Barta's bound for the Heisenberg model on a 10-site fragment of the simple cubic lattice

For 10 spins 1/2, H = Σ Sᵢ·Sⱼ over 14 bonds: 1–2, 1–3, 2–4, 2–7, 3–4, 3–5, 3–8, 4–6, 4–9, 5–6, 5–10, 7–9, 8–9, 8–10. Bound the lowest energy E with total Sᶻ = 0, and the step from E to the lowest energy with Sᶻ = 1.

Bounds are rounded outwards (lower ones down, upper ones up) unless marked “about”. Errors and the step's range come from the printed bounds.

Rotating the sublattice {1,4,5,7,8} by π about z (Marshall) makes every exchange element −1/2, so E ≥ min Hψ/ψ for any ψ > 0 on the 252 configurations with 5 spins down. By Lieb–Mattis the ground state has spin (5 − 5)/2 = 0, so E is its energy. If a counts antiparallel bonds, ψ = 1 has Hψ/ψ = 3.5 − a. As a is at most 14 and averages 14×2×5×5/(10×9) = 70/9, −10.5 ≤ E ≤ −4.277.

Take ψ = tᵃ with t = 1.29. Exchanging an antiparallel bond's spins adds −½t^(the change in a) to the diagonal energy. The worst configuration at each a:
a | configurations | down spins of the worst | Hψ/ψ
14 | 2 | {1,4,5,7,8} | −3.5 − ½(6t⁻³ + 3t⁻⁴ + 4t⁻⁵ + t⁻⁶) ≥ −6.108
11 | 12 | {1,4,5,8,9} | −2 − ½(t³ + 3t⁻¹ + t⁻² + 3t⁻³ + 2t⁻⁴ + t⁻⁵) ≥ −5.737
10 | 24 | {3,4,5,7,8} | −1.5 − ½(t⁴ + 5t⁻¹ + 2t⁻² + 2t⁻³) ≥ −5.890
9 | 44 | {2,3,5,7,8} | −1 − ½(t² + 3t + 2 + 3t⁻¹) ≥ −5.930
8 | 56 | {1,3,5,7,8} | −0.5 − ½(t⁶ + 2t + 1 + 4t⁻¹) ≥ −6.145
7 | 52 | {1,3,5,6,7} | −½(2t³ + 2t² + 2t + t⁻¹) ≥ −5.489
6 | 46 | {1,3,4,8,9} | 0.5 − ½(t⁵ + 2t³ + t² + 2t) ≥ −5.555
5 | 12 | {1,2,3,4,6} | 1 − ½(t⁵ + 2t³ + 2t) ≥ −4.223
4 | 4 | {2,4,6,7,9} | 1.5 − ½(t⁶ + t⁴ + 2t³) ≥ −4.336
So E ≥ −6.145. Raising t worsens the row a = 8, and lowering it a = 14. Numerically, those values of a hold 11% and 27% of the true state's weight.

For comparison, H is the sum of the stars of 2, 3 and 4 bonds around {1,4,5,7,8}, with the minima −(2 + 2)/4, −(3 + 2)/4 and −(4 + 2)/4, so E ≥ −2×1 − 2×1.25 − 1.5 = −6.

The eigenvector certifies −5.52167 ≤ E ≤ −5.52166. Barta's and Rayleigh's bounds, each optimized, with parameters counted after symmetry and errors relative to that upper end:
  tᵃ (1 parameter): −6.124 (11%) and −5.379 (2.6%)
  a factor per bond (8 parameters): −5.881 (6.5%) and −5.455 (1.2%)
  + pairs at distance 2 (17 parameters): −5.681 (2.9%) and −5.495 (0.48%)
  + all pairs (20 parameters): −5.657 (2.5%) and −5.498 (0.43%)
Rayleigh's best t is about 1.404, and at its unrounded value Barta's bound is about −7.7.

With 4 spins down, such functions give [−5.242, −4.997]. So by them alone the singlet–triplet gap lies between −5.242 + 5.498 = 0.256 and −4.997 + 5.657 = 0.66. That sector's eigenvector certifies [−5.01568, −5.01567], and the two eigenvectors narrow the difference to [0.50598, 0.506].